Diffusion coefficient of an exclusion process with neighbour-dependent hopping

Each site of an infinite chain is empty (0) or holds a particle (1). Strings of adjacent sites change at these rates:
0100 ⇌ 0010: 4 both ways
0101 ⇌ 0011: 1 both ways
1100 ⇌ 1010: 10 both ways
1101 ⇌ 1011: 2 both ways
In equilibrium the sites are independent, and 0, 1 have probabilities 3/4, 1/4. Particles are conserved, so there is no gap: if nothing else is conserved, hydrodynamics predicts that a wave of small wave number k relaxes at the rate Dk². Bound the Green–Kubo coefficient D.

Bounds are rounded outwards (lower ones down, upper ones up). Percentages come from the printed bounds, and the one after “at least” is rounded down.

The density is 1/4, and the particle number's variance per site is χ = 3/16. By the Varadhan–Spohn formula, Dχ is the infimum of ΣPc(d + δG)². The sum is over the forward moves, of probability P, rate c and particle displacement d, and δG is the change in any weighted count G of local patterns. G = 0 gives Dχ ≤ (27/256)(4) + (9/256) + (9/256)(10) + (3/256)(2) = 213/256, so D ≤ 71/16.

Upper bounds. Let N count a pattern, with * for any site. Scaling one count optimally removes b²/A, where b = ΣPc·d·δG and A = ΣPc·δG². For G = N(11), the flux Pc splits by (d, δG) as (1, −1): 45/128, (1, 0): 57/128, (1, 1): 9/256. The best distinct gains from a pattern of up to 4 sites that contains no 0, alone or less its mirror image:
G | b | A | D ≤
N(11) | −81/256 | 99/256 | 3.057
N(1*1) | 81/256 | 1431/2048 | 3.674
N(111) | −81/1024 | 27/256 | 4.122
N(11*1) | 135/4096 | 963/8192 | 4.389
N(1111) | −81/4096 | 441/16384 | 4.361
N(1*11) − N(11*1) | −135/2048 | 0.2694 | 4.352

Lower bounds. Take other reversible rates a, of either sign, on the same moves, such that forward minus backward rates in a window equal h(window less its last site) − h(window less its first). Then ΣPa·δG = 0 for every G, and Cauchy–Schwarz gives Dχ ≥ (ΣPad)²/Σ(Pa²/c).
With each rule padded to 4 sites, take a = 5 for 0100→0010, 3 for 0101→0011, 3 for 1100→1010, 1 for 1101→1011. Then h = 5[*1*] − 2[*11] + 2[1*1] − 2[11*], where brackets test a pattern. So Dχ ≥ (3/4)²/(5187/5120), and D ≥ 2.961.
With each rule padded to 6 sites, take a = 14 for 001000→000100, 13 for 001001→000101, 13 for 101000→100100, 12 for 101001→100101, 7 for 001010→000110, 9 for 001011→000111, 6 for 101010→100110, 8 for 101011→100111, 7 for 011000→010100, 6 for 011001→010101, 9 for 111000→110100, 8 for 111001→110101, 3 for 011010→010110, 5 for 011011→010111, 5 for 111010→110110, 7 for 111011→110111. Then h = 14[**1**] − [**1*1] − 7[**11*] + 3[**111] + [*1**1] + 6[*1*1*] − 3[*1*11] − 7[*11**] + 3[*111*] + [1**1*] − [1*1**] − 3[11*1*] + 3[111**]. So Dχ ≥ (507/256)²/(6.9868), and D ≥ 2.994.

Optimizing over all patterns, or all such rates, within a window:
sites | independent choices of a | D ≥ | D ≤ | seconds
2 | – | – | 3.057 | <0.01
3 | – | – | 3.057 | <0.01
4 | 2 | 2.961 | 3.0278 | <0.01
5 | – | – | 3.0253 | 0.01
6 | 4 | 2.994 | 3.0226 | 0.1
7 | – | – | 3.0220 | 0.1
8 | 10 | 3.0169 | 3.0218 | 0.6
10 | 32 | 3.0196 | – | 1

So 3.0196 ≤ D ≤ 3.0218, a width of 0.073% of the upper bound. The uncorrelated estimate G = 0 is too high by at least 46%. With the same rates at other densities (a on 8 sites, G on 7):
density | bound from G = 0 | D ≥ | D ≤
1/28 | 4.101 | 3.845 | 3.847
1/10 | 4.250 | 3.578 | 3.580
1/2 | 4.250 | 2.339 | 2.348
3/4 | 3.438 | 2.022 | 2.026